Casimir bounds for Cu₉Ni₆ as a 15-site fragment of the face-centred cubic lattice

Sites 1, 2, 5, 6, 8, 10, 11, 14, 15 are Cu²⁺ (s = 1/2); sites 3, 4, 7, 9, 12, 13 are Ni²⁺ (s = 1). H = Σ J Sᵢ·Sⱼ over 36 bonds (model values, cm⁻¹):
J = 100 on 1–5, 2–6, 10–14, 11–15
J = 60 on 1–3, 1–7, 2–4, 2–9, 3–10, 4–11, 5–7, 5–12, 6–9, 6–13, 7–10, 7–14, 9–11, 9–15, 12–14, 13–15
J = −10 on 1–8, 1–10, 2–8, 2–11, 5–8, 5–14, 6–8, 6–15, 8–10, 8–11, 8–14, 8–15
J = −8 on 3–7, 4–9, 7–12, 9–13
Bound E₀, the lowest of its 373,248 energies, by splitting H into solvable pieces.

Bounds, including those in the coupled state's steps, are rounded outwards (lower ones down, upper ones up). Gaps, the slack and its shares come from the printed numbers.

If H is a sum of pieces, E₀ is at least the sum of their lowest eigenvalues. S(A) sums the spins on the sites A, so S(A)² = Σ s(s+1) + 2Σ Sᵢ·Sⱼ. Two such spins of sizes a and b, coupled to c (written a ⊗ b → c), have S(A)·S(B) = [c(c+1) − a(a+1) − b(b+1)]/2. Images are under the 32 symmetries generated by (2 6)(4 13)(11 15), (2 11)(6 15) and (1 2)(3 4)(5 6)(7 9)(10 11)(12 13)(14 15).

Minimizing each bond, E₀ ≥ −16×60×(1/2)×(1 + 1) − 4×100×(1/2)×(1/2 + 1) − 12×10×(1/2)×(1/2) − 4×8×1×1 = −1322. That would need S₁·S(3,5,7) = −2×1 − 0.75 = −2.75, below its minimum −1.75.

A star is a site with some of its neighbours. A linear program shares the couplings among stars:
  50 S₁·S(3,5,7) ≥ −50×(1/2)×(5/2 + 1) = −87.5 [8 images]
  10 S₁·S(3,7) ≥ −10×(1/2)×(2 + 1) = −15 [8 images]
  −10 S₁·S₈ ≥ −10×(1/2)×(1/2) = −2.5; likewise S₂·S₈, S₅·S₈, S₆·S₈, S₈·S₁₀, S₈·S₁₁, S₈·S₁₄ and S₈·S₁₅
  −10 S₁·S₁₀ ≥ −10×(1/2)×(1/2) = −2.5; likewise S₂·S₁₁, S₅·S₁₄ and S₆·S₁₅
  −8 S₃·S₇ ≥ −8×1×1 = −8; likewise S₄·S₉, S₇·S₁₂ and S₉·S₁₃
Pairs in several pieces get their full J: 50 + 10 = 60 on 1–3, 1–7; 2×50 = 100 on 1–5 (and pairs equivalent by symmetry). So E₀ ≥ −8×87.5 − 8×15 − 8×2.5 − 4×2.5 − 4×8 = −882. Triangles and tetrahedra such as S(1,3,7,10)² gain nothing. Bicliques such as S(1,14)·S(5,7,8,10) gain nothing.

S(A)², S(B)² and S(A)·S(B) commute, so mixed pieces are solvable too, bonded or not:
  3 S₁·S(3,5,7,14) + 0.25 S(3,5,7,14)² is least at 1/2 ⊗ 3 → 5/2: 3×(−2) + 0.25×12 = −3 [8 images]
  −3 S(1,3)·S(5,12,14) + 2.25 S(1,3)² + 0.75 S(5,12,14)² is least at 1/2 ⊗ 1 → 3/2: −3×0.5 + 2.25×0.75 + 0.75×2 = 1.6875 [8 images]
  −S(3,7)·S(5,12,14) + S(5,12,14)² is least at 2 ⊗ 1 → 3: −2 + 2 = 0 [4 images]
  47.5 S₁·S(3,5,7) + 4.75 S(3,5,7)² is least at 1/2 ⊗ 5/2 → 2: 47.5×(−1.75) + 4.75×8.75 = −41.5625 [8 images]
  −27 S₇·S(3,12) + 7 S(3,12)² is least at 1 ⊗ 1 → 2: −27×1 + 7×2 = −13 [2 images]
  −10 S₈·S(1,5) + 2.5 S(1,5)² is least at 1/2 ⊗ 1 → 3/2: −10×0.5 + 2.5×2 = 0 [4 images]
  −16 S₁·S₁₀ ≥ −16×(1/2)×(1/2) = −4; likewise S₂·S₁₁, S₅·S₁₄ and S₆·S₁₅
  −0.5 S₁·S₁₂ ≥ −0.5×(1/2)×1 = −0.25; likewise S₂·S₁₃, S₃·S₅, S₃·S₁₄, S₄·S₆, S₄·S₁₅, S₁₀·S₁₂ and S₁₁·S₁₃
Pairs in several pieces get their full J: 47.5 + 4.5 + 3 + 2 + 2×1.5 = 60 on 1–3; 2×47.5 + 5 + 2×3 − 2×3 = 100 on 1–5; 47.5 + 9.5 + 3 + 2×0.5 − 1 = 60 on 1–7; 2 + 2×1.5 + 2×0.5 − 16 = −10 on 1–10; 9.5 + 2×0.5 − 0.5 − 1 − 3×3 = 0 on 1–12; 2×3 − 2×3 = 0 on 1–14; 2×9.5 + 2×0.5 − 1 − 27 = −8 on 3–7; 14 − 2×1 − 4×3 = 0 on 3–12 (and pairs equivalent by symmetry). Subtract the squares' s(s+1) terms, 100×0.75 + 136×2 = 347. So E₀ ≥ −8×3 + 8×1.6875 − 8×41.5625 − 2×13 − 4×4 − 8×0.25 − 347 = −734.

Any state's mean energy bounds E₀ from above. A collinear state with 3, 4, 7, 9, 12, 13 down frustrates 1–5, 2–6, 10–14, 11–15 and gives −16×30 − 4×8 − 12×2.5 + 4×25 = −442. In a coupled state Sᵢ acts as gᵢS(A) (projection theorem), with g = 1 at first. Joining A to B adds the energy K times the product S(A)·S(B), where K = Σ J gᵢgⱼ over the bonds between them:
  Align S(1,10) to 1: g = 1/2, inner bonds −10×0.25 = −2.5.
  Align S(2,11) to 1: g = 1/2, inner bonds −10×0.25 = −2.5.
  Align S(5,14) to 1: g = 1/2, inner bonds −10×0.25 = −2.5.
  Align S(6,8,15) to 3/2: g = 1/3, inner bonds −3×10×0.25 = −7.5.
  S(6,8,15) with S₁₃, 3/2 ⊗ 1 → 1/2: product (0.75 − 3.75 − 2)/2 = −2.5, K = 2×60×(1/3) = 40, energy −100; g scales by (3.75 − 2.5)/0.75 = 5/3 and −2/3.
  S(6,8,13,15) with S₉, 1/2 ⊗ 1 → 1/2: product (0.75 − 0.75 − 2)/2 = −1, K = 2×60×(5/9) − 8×(−2/3) = 72, energy −72; g scales by (0.75 − 1)/0.75 = −1/3 and 4/3.
  S₄ with S(6,8,9,13,15), 1 ⊗ 1/2 → 3/2: product (3.75 − 2 − 0.75)/2 = 0.5, K = −8×(4/3) = −32/3, energy −16/3; g scales by (2 + 0.5)/3.75 = 2/3 and 1/3.
  S(2,11) with S(4,6,8,9,13,15), 1 ⊗ 3/2 → 1/2: product (0.75 − 2 − 3.75)/2 = −2.5, K = 2×60×(1/2)×(2/3) + 2×100×(−5/81)×(1/2) − 2×10×(−5/81)×(1/2) + 2×60×(4/9)×(1/2) = 550/9, energy −1375/9; g scales by (2 − 2.5)/0.75 = −2/3 and 5/3.
  S(1,10) with S(2,4,6,8,9,11,13,15), 1 ⊗ 1/2 → 3/2: product (3.75 − 2 − 0.75)/2 = 0.5, K = −2×10×(−25/243)×(1/2) = 250/243, energy 125/243; g scales by (2 + 0.5)/3.75 = 2/3 and 1/3.
  S(1,2,4,6,8,9,10,11,13,15) with S₃, 3/2 ⊗ 1 → 1/2: product (0.75 − 3.75 − 2)/2 = −2.5, K = 2×60×(1/3) = 40, energy −100; g scales by (3.75 − 2.5)/0.75 = 5/3 and −2/3.
  S(1,2,3,4,6,8,9,10,11,13,15) with S₇, 1/2 ⊗ 1 → 1/2: product (0.75 − 0.75 − 2)/2 = −1, K = 2×60×(5/9) − 8×(−2/3) = 72, energy −72; g scales by (0.75 − 1)/0.75 = −1/3 and 4/3.
  S(1,2,3,4,6…11,13,15) with S₁₂, 1/2 ⊗ 1 → 3/2: product (3.75 − 0.75 − 2)/2 = 0.5, K = −8×(4/3) = −32/3, energy −16/3; g scales by (0.75 + 0.5)/3.75 = 1/3 and 2/3.
  S(1,2,3,4,6…13,15) with S(5,14), 3/2 ⊗ 1 → 1/2: product (0.75 − 3.75 − 2)/2 = −2.5, K = 2×100×(−5/81)×(1/2) + 2×60×(4/9)×(1/2) − 2×10×(125/19683)×(1/2) + 2×60×(1/2)×(2/3) > 60.430, energy < −151.07.
So E₀ ≤ −3×2.5 − 7.5 − 2×100 − 2×72 − 2×16/3 − 1375/9 + 125/243 − 151.07 < −673.00, with S = 1/2.

method | certified E₀ | relative gap to −701.87
36 bonds | ≥ −1322.00 | 88%
+ 585 stars | ≥ −882.00 | 26%
+ 32 triangles and tetrahedra | ≥ −882.00 | 26%
+ 96 bicliques | ≥ −882.00 | 26%
46 pieces as above | ≥ −734.00 | 4.6%
best mixed pieces found on pairs, ≤ 6 connected sites, stars or bicliques (0.1 s) | ≥ −732.46 | 4.4%
SDP, ⟨O†O⟩ ≥ 0 for O linear in the spins (17 moments, <0.1 s) | ≥ −1131.16 | 61%
SDP, O quadratic (378 moments, 0.4 s) | ≥ −710.49 | 1.2%
collinear | ≤ −442.00 | 37%
coupled | ≤ −673.00 | 4.1%
matrix-product state (58 multiplets kept, S = 3/2, 1 s) | ≤ −701.87 | 0

Uncertified ⟨Sᵢ·Sⱼ⟩, averaged over images, in the matrix-product state (coupled state in brackets): −0.853 (−0.833) on 1–3, 0.021 (0.077) on 1–5, −0.530 (−0.556) on 1–7, 0.150 (0.073) on 1–8, 0.246 (0.250) on 1–10, 0.754 (0.667) on 3–7. The last split's slack, −701.87 + 734 = 32.13, divides among its pieces by how far their means in that state (from unrounded correlations) exceed their minima:
piece | mean | minimum | share with images
−3 S(1,3)·S(5,12,14) + 2.25 S(1,3)² + 0.75 S(5,12,14)² | 2.7 | 1.6875 | 25%
47.5 S₁·S(3,5,7) + 4.75 S(3,5,7)² | −40.64 | −41.5625 | 23%
−27 S₇·S(3,12) + 7 S(3,12)² | −10.8 | −13 | 14%
−S(3,7)·S(5,12,14) + S(5,12,14)² | 0.87 | 0 | 11%
−10 S₈·S(1,5) + 2.5 S(1,5)² | 0.86 | 0 | 11%
3 S₁·S(3,5,7,14) + 0.25 S(3,5,7,14)² | −2.65 | −3 | 9%
−0.5 S₁·S₁₂ | 0.03 | −0.25 | 7%
−16 S₁·S₁₀ | −3.93 | −4 | 1%
Rounding makes the shares total 101%.